Sums of squares for a spin-½ chain with XYY, YZY, XX and ZX terms

Each site n ∈ ℤ has a spin ½, with Pauli matrices Xₙ, Yₙ, Zₙ, and

H = Σₙ [−XₙYₙ₊₁Yₙ₊₂ + 0.25 YₙZₙ₊₁Yₙ₊₂ + 2 XₙXₙ₊₁ + 0.5 ZₙXₙ₊₁].

Bound the ground-state energy per site, e, by writing H as a constant plus squares.

Bounds are rounded outwards (lower ones down, upper ones up), but values after ≈ are rounded to the nearest. Gaps come from the printed numbers.

Term by term, e ≥ −3.75. Anticommuting terms do better: (−X₁Y₂Y₃ + 2X₃X₄ + 0.5Z₃X₄)² = 5.25, which leaves 0.25Y₁Z₂Y₃, so e ≥ −√5.25 − 0.25 ≥ −2.542.

A square A†A has a nonnegative mean, and a Pauli string's lies in [−1, 1]. Write ≃ for equality once summed over translates.
A = 11 + 10X₃X₄ + 2Z₃X₄ − 3X₁Y₂Y₃ + Y₁Z₂Y₃ − 2X₃Y₄Y₅ has A†A = 239 + 6Z₁X₂ + 220X₃X₄ + 44Z₃X₄ − 66X₁Y₂Y₃ + 22Y₁Z₂Y₃ − 44X₃Y₄Y₅ + 8Y₃Z₄Y₅ ≃ 239 + 220X₁X₂ + 50Z₁X₂ − 110X₁Y₂Y₃ + 30Y₁Z₂Y₃.
The summand of H is then ≃ (1/110) A†A − 239/110 + (1/22) Z₁X₂ − (1/44) Y₁Z₂Y₃, so e ≥ −239/110 − 1/22 − 1/44 = −493/220 ≈ −2.2409.

A better choice:
B = 4 − iZ₁Y₂ + 4X₂X₃ + Z₂X₃ − X₂Y₃Y₄ has B†B = 35 + 32X₂X₃ + 8Z₂X₃ − 2Z₁X₂X₃ + 8Z₁Z₂X₃ − 8X₂Y₃Y₄ + 2Y₂Z₃Y₄ − 2Z₁Z₂Y₃Y₄ ≃ 35 + 32X₁X₂ + 8Z₁X₂ − 8X₁Y₂Y₃ + 2Y₁Z₂Y₃ − 2Z₁X₂X₃ + 8Z₁Z₂X₃ − 2Z₁Z₂Y₃Y₄.
C = 10 + iZ₂Y₃ + 9X₃X₄ + 2Z₃X₄ − 4X₁Y₂Y₃ + Y₁Z₂Y₃ − 2X₃Y₄Y₅ has C†C = 207 + 8X₁X₂ + 8Z₁X₂ + 180X₃X₄ + 40Z₃X₄ − 80X₁Y₂Y₃ + 20Y₁Z₂Y₃ + 4Z₂X₃X₄ − 18Z₂Z₃X₄ − 40X₃Y₄Y₅ + 8Y₃Z₄Y₅ + 4Z₂Z₃Y₄Y₅ ≃ 207 + 188X₁X₂ + 48Z₁X₂ − 120X₁Y₂Y₃ + 28Y₁Z₂Y₃ + 4Z₁X₂X₃ − 18Z₁Z₂X₃ + 4Z₁Z₂Y₃Y₄.
The summand of H is then ≃ (3/184) B†B + (1/138) C†C − 381/184 + (8/69) X₁X₂ + (1/46) Z₁X₂ + (1/69) Y₁Z₂Y₃ + (1/276) Z₁X₂X₃ + (1/276) Z₁Z₂Y₃Y₄, so e ≥ −1231/552 ≈ −2.2301, after subtracting the sizes of the leftover strings.

Matrix-product states of bond dimension χ give e ≤ −2.1444 (χ = 2) and −2.1459 (χ = 4 to 32). From its unrounded means, the best has ⟨B†B⟩ = 0.62 and ⟨C†C⟩ = 3.53. With their weights these contribute 0.0101 + 0.0256 = 0.0357 to its excess of about 0.0842 over −1231/552, and the leftover strings the rest. The best product state found has −2.0308, which puts the correlation energy at about 0.1151. Gaps to −2.1459 below are fractions of that.

A semidefinite program finds the best squares built from all strings, of limited length, in a window of sites, with leftover terms of H bounded by their size:

most factors | most sites spanned | window | strings | e ≥ | gap | time
1 | 1 | 4 | 13 | −3.312 | 10× | 0.01 s
1 | 1 | 12 | 37 | −3.312 | 10× | 0.02 s
2 | 2 | 4 | 40 | −2.251 | 91% | 0.02 s
2 | 2 | 10 | 112 | −2.209 | 55% | 0.3 s
2 | 3 | 6 | 100 | −2.184 | 33% | 0.2 s
3 | 3 | 4 | 112 | −2.251 | 91% | 0.1 s
3 | 3 | 6 | 208 | −2.1475 | 1.4% | 3 s
2 | 3 | 10 | 184 | −2.177 | 27% | 2 s

So −2.1475 ≤ e ≤ −2.1459. The lower bound comes from the row (3, 3, 6), by a separate certificate that is not printed. The row (2, 3, 6) falls from −2.184 to −2.195 when the squares may not use Yₙ anywhere, −2.190 without XₙYₙ₊₁, −2.189 without XₙXₙ₊₁, −2.189 without Zₙ, −2.189 without XₙXₙ₊₂, −2.187 without XₙZₙ₊₁, −2.187 without the identity and −2.185 without Xₙ. Other strings, which it uses no more than these, were not tested.

uncertified mean | best row's optimum | trial state
XₙYₙ₊₁Yₙ₊₂ | 0.219 | 0.215
YₙZₙ₊₁Yₙ₊₂ | −0.010 | −0.007
XₙXₙ₊₁ | −0.935 | −0.937
ZₙXₙ₊₁ | −0.112 | −0.113
ZₙXₙ₊₁Xₙ₊₂ | 0.0004 | −0.001
ZₙZₙ₊₁Xₙ₊₂ | −0.221 | −0.216
ZₙZₙ₊₁Yₙ₊₂Yₙ₊₃ | 0.00003 | 0.024